Stability against breakup of a negative biexciton with hole mass 10 and electron masses 5, 5 and 1 in a plane

Five point charges move in a continuous plane, with H = Σ pᵢ²/2mᵢ + Σᵢ<ⱼ qᵢqⱼ/rᵢⱼ and ħ = 1. Particles 1 to 5 have charges +1, +1, −1, −1, −1 and masses 10, 10, 5, 5, 1. E is the bottom of the spectrum, at zero total momentum, with identical particles symmetric in space. Labels such as 13 name groups of particles. Is there a bound state, and by how much?

All bounds are rounded outwards (lower ones down, upper ones up). Percentages come from the printed numbers and, except the first trial function's, are rounded down.

By the HVZ theorem the continuum starts at the lowest breakup into two fragments. A trial energy proves binding only against lower bounds on those. A fragment with no attraction counts as 0, and a pair with attraction −g/r and ν = 1/mᵢ + 1/mⱼ has −2g²/ν. Triples are bounded below by a verified local energy (Barta) or by their pairs, and quadruples by a splitting into triples. Upper bounds come from Gaussians or from their own breakups. Rounded outwards:
13, 14, 23, 24: g = 1, ν = 0.3, energy [−6.66667, −6.66666]
15, 25: g = 1, ν = 1.1, energy [−1.81819, −1.81818]
123, 124: [−7.65768, −7.59084], at least 13% below its pair 13
125: [−2.22694, −2.20994], at least 21% below its pair 15
134, 234: [−7.49528, −7.43081], at least 11% below its pair 13
135, 145, 235, 245: [−6.68248, −6.66666], not shown to be below its pair 13
1234: [−17.32025, −14.71433]
1235, 1245: [−10.73498, −9.49417]
1345, 2345: [−7.81083, −7.43081]

The breakups, up to symmetry, are:
fragments | their charges | energy
1234 + 5 | 0, −1 | [−17.32025, −14.71433]
135 + 24 | −1, 0 | [−13.34915, −13.33332]
1235 + 4 | 0, −1 | [−10.73498, −9.49417]
134 + 25 | −1, 0 | [−9.31347, −9.24899]
123 + 45 | +1, −2 | [−7.65768, −7.59084]
1345 + 2 | −2, +1 | [−7.81083, −7.43081]
125 + 34 | +1, −2 | [−2.22694, −2.20994]
345 + 12 | −3, +2 | 0
The lowest is 1234 + 5.

A first trial function is exp(−Σ aᵢⱼrᵢⱼ²), with a₁₃ = a₁₄ = a₂₃ = a₂₄ = 7.5, a₁₅ = a₂₅ = 0.0087 and the rest zero. Its kinetic energy is Σaν ≈ (4 × 7.5 × 0.3 + 2 × 0.0087 × 1.1) ≈ 9.02. Each ⟨1/r⟩ is √(2π/Ω), where Ω is the pair's resistance in a network of conductances aᵢⱼ: Ω₁₂ = 0.1333, Ω₁₃ = Ω₁₄ = Ω₂₃ = Ω₂₄ = 0.09998, Ω₁₅ = Ω₂₅ = 57.50, Ω₃₄ = 0.1333, Ω₃₅ = Ω₄₅ = 57.54. The potential energy is 6.866 − 4 × 7.927 − 2 × 0.3306 + 6.866 + 2 × 0.3304 ≈ −17.98. The total, about −8.96, is 48% short of −17.32025.

Sums of such Gaussians, symmetrized and with every aᵢⱼ locally optimized as a random search adds terms, under a growing cap on their widths, give in ball arithmetic the upper bounds U. Margins are relative, and rounded down.
Gaussians | U | margin below −17.32025 | below −14.71433 (no proof) | seconds
1 | −12.085 | −30.3% | −17.9% | 0.07
4 | −14.157 | −18.3% | −3.79% | 0.3
12 | −14.640 | −15.5% | −0.506% | 1.0
35 | −14.70698 | −15.1% | −0.0500% | 2.5
100 | −14.71403 | −15.1% | −0.00204% | 7.9
300 | −14.71464 | −15.1% | 0.00210% | 41

The best U is 3.1×10⁻⁴ below the fragments' own upper bound, but two upper bounds prove nothing. Binding stays unproved until 1234 + 5 can be shown to lie above −14.71464. A separate splitting of H into triples gives E ≥ −19.066, so the binding energy is at most 4.36.

In the last trial state (⟨1/r⟩ is rounded so as to raise the energy, and ⟨r⟩ is uncertified):
pairs | qᵢqⱼ | ⟨1/r⟩ | ⟨r⟩ | ⟨r⟩ of the pair alone
12 | +1 | 5.8915 | 0.253 | –
13, 14, 23, 24 | −1 | 10.275 | 0.202 | 0.150
15, 25 | −1 | 0.026404 | 65.5 | 0.550
34 | +1 | 5.7806 | 0.272 | –
35, 45 | +1 | 0.026303 | 65.5 | –